7 repelling beads joined by 8 springs

Classical beads a to g move in a plane. Each of the springs ab, ae, bc, bd, cd, de, df, fg has the energy r²/2, and each of the 21 pairs of beads adds −ln r, r being their distance. Springs can cross. Enclose the lowest energy E₀.

Bounds are rounded outwards (lower ones down, upper ones up), the best c down, and energies in other dimensions up. Gaps come from the printed bounds.

For any w > 0, −ln r ≥ m(w) − wr²/2 with m = (1 + ln w)/2, and equality at w = 1/r². Giving each pair a weight w leaves Σ m(w) plus a quadratic form in the positions, with the matrix Ω = L − L(w), where L is the springs' graph Laplacian and L(w) that of the weights. So Ω ⪰ 0 proves E₀ ≥ Σ m(w).

Equal weights. The degrees are 2, 3, 2, 4, 2, 2, 1, and det(λ − L) = λ(λ⁶ − 16λ⁵ + 99λ⁴ − 300λ³ + 461λ² − 328λ + 77). Its lowest nonzero root, 0.4374, must cover the eigenvalue 7w of L(w), so w = 0.06248 (rounded down) and E₀ ≥ −18.62.

Paths. There are 8, 8, 4, 1 pairs at graph distances D = 1, 2, 3, 4. Try w = c/D². By Cauchy–Schwarz a pair's r² is at most D times the sum of r² along a shortest path, so it loads each spring there by c/D, shared equally among such paths. The loads, divided by c, are
df: 1 + 4/2 + 4/3 + 1/4 = 4.5833
de: 1 + 3/2 + (3/2)/3 + (1/2)/4 = 3.125
fg: 1 + 1/2 + 3/3 + 1/4 = 2.75
bd: 1 + 2/2 + (3/2)/3 + (1/2)/4 = 2.625
cd: 1 + 2/2 + 1/3 = 2.3333
ab: 1 + 2/2 + (1/2)/3 + (1/2)/4 = 2.2917
ae: 1 + 1/2 + (1/2)/3 + (1/2)/4 = 1.7917
bc: 1 + 1/2 = 1.5
Loads up to 1 keep Ω ⪰ 0, so c ≈ 0.2182. The unrounded c gives m ≈ −0.2612, −0.9544, −1.3598, −1.6475 and E₀ ≥ −16.82. Testing Ω directly allows c = 0.3113, for −13.08.

Free weights. E is convex in the Gram matrix of the beads, so its minimum in 6 dimensions is easy to find, and its unrounded distances give the best w, here rounded down.
pairs | D | r | w | m
ab | 1 | 1.502 | 0.443 | 0.0929
ae | 1 | 1.271 | 0.619 | 0.2602
bc | 1 | 1.161 | 0.741 | 0.3501
bd | 1 | 1.525 | 0.43 | 0.0780
cd | 1 | 1.412 | 0.501 | 0.1544
de | 1 | 1.812 | 0.304 | −0.0954
df | 1 | 2.374 | 0.177 | −0.3658
fg | 1 | 1.595 | 0.392 | 0.0318
ac | 2 | 2.662 | 0.141 | −0.4795
ad | 2 | 2.558 | 0.152 | −0.4419
be | 2 | 1.679 | 0.354 | −0.0192
bf | 2 | 3.876 | 0.0665 | −0.8553
ce | 2 | 2.587 | 0.149 | −0.4519
cf | 2 | 3.329 | 0.0902 | −0.7029
dg | 2 | 3.969 | 0.0634 | −0.8791
ef | 2 | 3.844 | 0.0676 | −0.8471
af | 3 | 4.861 | 0.0423 | −1.0815
bg | 3 | 5.466 | 0.0334 | −1.1996
cg | 3 | 4.847 | 0.0425 | −1.0791
eg | 3 | 5.372 | 0.0346 | −1.1820
ag | 4 | 6.439 | 0.0241 | −1.3628
Ω has the diagonal 0.579, 0.932, 0.335, 2.373, 0.472, 1.164, 0.41, and exact elimination finds only the positive pivots 0.579, 0.396, 0.263, 0.180, 0.005, 0.008. So E₀ ≥ −10.076. Weights of 14 digits (<0.01 s) give −10.059936, and with the best of 150 descents in 2D,
−10.059936 ≤ E₀ ≤ −10.059935.

Relative to the spring energy, which the virial theorem fixes at 10.5, the gap is 82% with equal weights, 64% with paths, 29% with the best c and under 0.0001% with free weights. The relaxed optimum spans 2 dimensions (numerically), with Σx² = 31.6, 3.80 along its principal axes. In 1D the best found is −8.640.